The saturation field of the spin-(1, 2, 1) XX trimerized chain with single-ion anisotropy and biquadratic exchange

Each cell n ∈ ℤ has spins aₙ, bₙ and cₙ of lengths 1, 2 and 1 (ħ = 1), and

H = H₀ − h Sᶻ_total, with H₀ = Σₙ [aˣₙbˣₙ + aʸₙbʸₙ + bˣₙcˣₙ + bʸₙcʸₙ + 0.75 (cˣₙaˣₙ₊₁ + cʸₙaʸₙ₊₁) − (aᶻₙ)² − (bᶻₙ)² − (cᶻₙ)² − 0.2 [(aₙ·bₙ)² + (bₙ·cₙ)²]].

Bracket h_sat, the least h at which the polarized state is a ground state.

Bounds, and their ratios to the one-magnon threshold h₁, are rounded outwards (lower ones down, upper ones up), but values after ≈ are rounded to the nearest. Those ratios and the excesses come from the printed numbers.

The polarized state has ⟨H₀⟩ = −2 × 1 − 4 − 2 × 0.2 × 4 = −7.6 per cell. A magnon (one spin lowered by a step) of momentum k costs an eigenvalue of h + T, where the Hermitian matrix T has

T_aa = 1.4, T_bb = 3.4, T_cc = 1.4, T_ab = 0.8√2, T_ac = 0.75 e^(−ik), T_bc = 0.8√2.

With u = cos k, det(h + T) = h³ + 6.2h² + 8.3575h + 1.92u + 1.1675. This is (h + 0.65)(h² + 5.55h + 4.75) at k = 0 and (h + 2.15)(h² + 4.05h − 0.35) at k = π. Over all k, the largest root in h occurs at k = π. Below it a magnon lowers the energy, so h_sat ≥ h₁ = (−81 + √7121)/40 ≈ 0.08465.

N magnons that change H₀ by E prove h_sat ≥ −E/N. A site named twice is lowered twice. On Bloch sums of the magnon pairs a₁a₁, a₁b₁, b₁c₁ and c₁c₁ with momentum 0, H₀ changes by [[−0.4, 1.4√2, 0, 0], [1.4√2, 4, 0, 0], [0, 0, 4, 1.4√2], [0, 0, 1.4√2, −0.4]], with lowest level at most −1.1597, so h_sat ≥ 0.5798, above h₁. Each row below limits the span from the first magnon to the last, in sites ordered a₁, b₁, c₁, a₂, …, which cramps the larger N.

N | greatest span | states | momentum | mean span | h_sat ≥ | above h₁?
2 | 48 | 147 | 0 | 0.3 | 0.9807 | yes
3 | 24 | 973 | π | 2.0 | 0.8204 | yes
4 | 12 | 1315 | 0 | 5.3 | 0.9738 | yes
5 | 8 | 1250 | π | 4.7 | 0.9015 | yes
6 | 6 | 877 | 0 | 4.4 | 0.9346 | yes

The two magnons favour a₁a₁ (33%), c₁c₁ (33%) and a₁b₁ (9.3%), with the rest spread over other configurations.

From above, H is the sum of the translates of

K = aˣ₁bˣ₁ + aʸ₁bʸ₁ + bˣ₁cˣ₁ + bʸ₁cʸ₁ + (3/4) (cˣ₁aˣ₂ + cʸ₁aʸ₂) − (1/2) [(aᶻ₁)² + (aᶻ₂)²] − (bᶻ₁)² − (cᶻ₁)² − (1/5) [(a₁·b₁)² + (b₁·c₁)²] − h[(1/2) (aᶻ₁ + aᶻ₂) + bᶻ₁ + cᶻ₁],

whose polarized state lies below all its states with 1, 2, 3 and 4 magnons beyond h ≈ 0.150, 1.4071, 1.115 and 1.141 respectively (no larger number needs more than the highest of these), so h_sat ≤ 1.408. Longer runs of sites, and added terms that cancel between translates, give these upper bounds:

best cluster tried of each length | equal shares | best terms added | excess over 0.9807 | time
a₁…a₂ | 1.408 | 1.071 | 9.2% | 0.2 s
c₁…a₃ | 1.637 | 1.010 | 3.0% | 0.4 s
b₁…a₃ | 2.092 | 0.997 | 1.7% | 16 s

So 0.9807 ≤ h_sat ≤ 0.997, which is 11.5 to 11.8 times h₁. The lower bound comes from the row with N = 2 and greatest span 48, and the upper from the row b₁…a₃, by separate certificates that are not printed.